Temple and Lehmann bounds for a regularized Yukawa well in the g wave

In the continuum in three dimensions, H = −∇² + V(r) (ħ = 1, mass ½), with V(r) = −80(e^(−r) − e^(−3r))/r. Bound the lowest level E with ℓ = 4, using N-term polynomials in r times r⁵ e^(−4r) or in r² times r⁵ e^(−1.5r²) as reduced radial functions. Errors are relative to the binding energy.

Bounds are rounded outwards (lower ones down, upper ones up). Errors and the gap come from the printed numbers.

Temple's bound, E ≥ ⟨H⟩ − σ²/(ρ − ⟨H⟩) with σ² = ⟨H²⟩ − ⟨H⟩², follows from (H − E)(H − ρ) ≥ 0. It needs a ρ above ⟨H⟩ and no higher than the rest of this sector's spectrum. Bargmann's limit on the number of levels, ∫ r max(−V, 0) dr/9 ≈ 5.926, doesn't exclude a second one, but a validated node count does, so ρ = 0. For reference, node counting gives −1.0912363 < E < −1.0912362. The tables give the N-term Ritz upper bound, that state's variance and Temple bound, and Lehmann's lower bound. Brackets give errors from the middle of the node count's interval.

For u = r⁵ e^(−4r), Hu/u = 40/r − 16 − 80e^(−r)/r + 80e^(−3r)/r. ⟨1/r⟩ = 4/5 = 0.8, ⟨e^(−r)/r⟩ = 4294967296/17433922005 ≈ 0.2463569 and ⟨e^(−3r)/r⟩ ≈ 0.03311792, so ⟨H⟩ ≈ −1.05912. The square is 1600/r² − 1280/r + 256 − 6400e^(−r)/r² + 2560e^(−r)/r + 6400e^(−2r)/r² + 6400e^(−3r)/r² − 2560e^(−3r)/r − 12800e^(−4r)/r² + 6400e^(−6r)/r², so ⟨H²⟩ ≈ 1137.777778 − 1024.000000 + 256.000000 − 1576.684276 + 630.673710 + 610.839793 + 259.055702 − 84.781866 − 236.769688 + 29.564804 ≈ 1.67596 and σ² ≈ 0.5542. Temple subtracts 0.5542/1.059 ≈ 0.5233.
With u normalized and ru added, the matrices of 1, H and H² are S ≈ [[1, 1.375], [1.375, 2.0625]], H ≈ [[−1.05912, −1.48982], [−1.48982, −1.35613]] and G ≈ [[1.67596, 1.91519], [1.91519, 8.01756]]. From the unrounded entries, Ritz's equation is λ² − 3.23744λ − 4.55711 ≈ 0. Lehmann's bound, the best Temple bound in the span, is the root below ρ of det(G − ρH − λ(H − ρS)), here λ² − 6.45743λ − 12.4725 ≈ 0.
N | Ritz | its σ² | its Temple bound | Lehmann
1 | −1.059 (3.0%) | 0.554 | −1.59 (46%) | −1.59 (46%)
2 | −1.060 (2.9%) | 0.531 | −1.57 (44%) | −1.56 (43%)
3 | −1.072 (1.8%) | 0.790 | −1.81 (66%) | −1.56 (43%)
4 | −1.0891 (0.20%) | 0.136 | −1.22 (12%) | −1.171 (7.3%)
6 | −1.091191 (0.0041%) | 0.00183 | −1.0929 (0.15%) | −1.0926 (0.12%)
8 | −1.091224 (0.0011%) | 0.00198 | −1.0931 (0.17%) | −1.09215 (0.084%)
At N = 8 (60 ms), the Ritz state's innermost 1% of probability carries 92% of σ², and its outermost 1% carries 1%.

For u = r⁵ e^(−1.5r²), Hu/u = 33 − 9r² − 80e^(−r)/r + 80e^(−3r)/r. ⟨r²⟩ = 11/6 ≈ 1.83333333, ⟨e^(−r)/r⟩ ≈ 0.234579530 and ⟨e^(−3r)/r⟩ ≈ 0.0255490850, so ⟨H⟩ ≈ −0.222436. The square is 1089 − 594r² + 81r⁴ − 5280e^(−r)/r + 1440r e^(−r) + 6400e^(−2r)/r² + 5280e^(−3r)/r − 1440r e^(−3r) − 12800e^(−4r)/r² + 6400e^(−6r)/r², so ⟨H²⟩ ≈ 1089.000 − 1089.000 + 321.750 − 1238.580 + 496.516 + 459.533 + 134.899 − 42.188 − 130.774 + 11.787 ≈ 12.943 and σ² ≈ 12.894. Temple subtracts 12.894/0.22244 ≈ 57.97.
Adding r²u gives S ≈ [[1, 1.83333], [1.83333, 3.97222]], H ≈ [[−0.222436, −0.49044], [−0.49044, 3.20269]] and G ≈ [[12.9431, 21.0688], [21.0688, 83.928]]. From the unrounded entries, Ritz's equation is λ² − 6.73758λ − 1.55933 ≈ 0. Lehmann's is λ² + 45.5967λ − 674.133 ≈ 0.
N | Ritz | its σ² | its Temple bound | Lehmann
1 | −0.2224 (80%) | 12.89 | −58.2 (5230%) | −58.2 (5230%)
2 | −0.2239 (79%) | 12.81 | −57.5 (5170%) | −57.4 (5160%)
3 | −0.907 (17%) | 4.84 | −6.25 (473%) | −5.45 (399%)
4 | −0.907 (17%) | 4.794 | −6.20 (468%) | −5.37 (392%)
6 | −1.040 (4.7%) | 1.92 | −2.89 (165%) | −2.50 (129%)
8 | −1.075 (1.5%) | 0.8008 | −1.82 (67%) | −1.66 (52%)
At N = 8 (1.3 s), the Ritz state's innermost 1% of probability carries 47% of σ², and its outermost 1% carries 10%.

With ρ = 0, the tables give at best −1.09215 ≤ E ≤ −1.091224, a gap of 0.085%.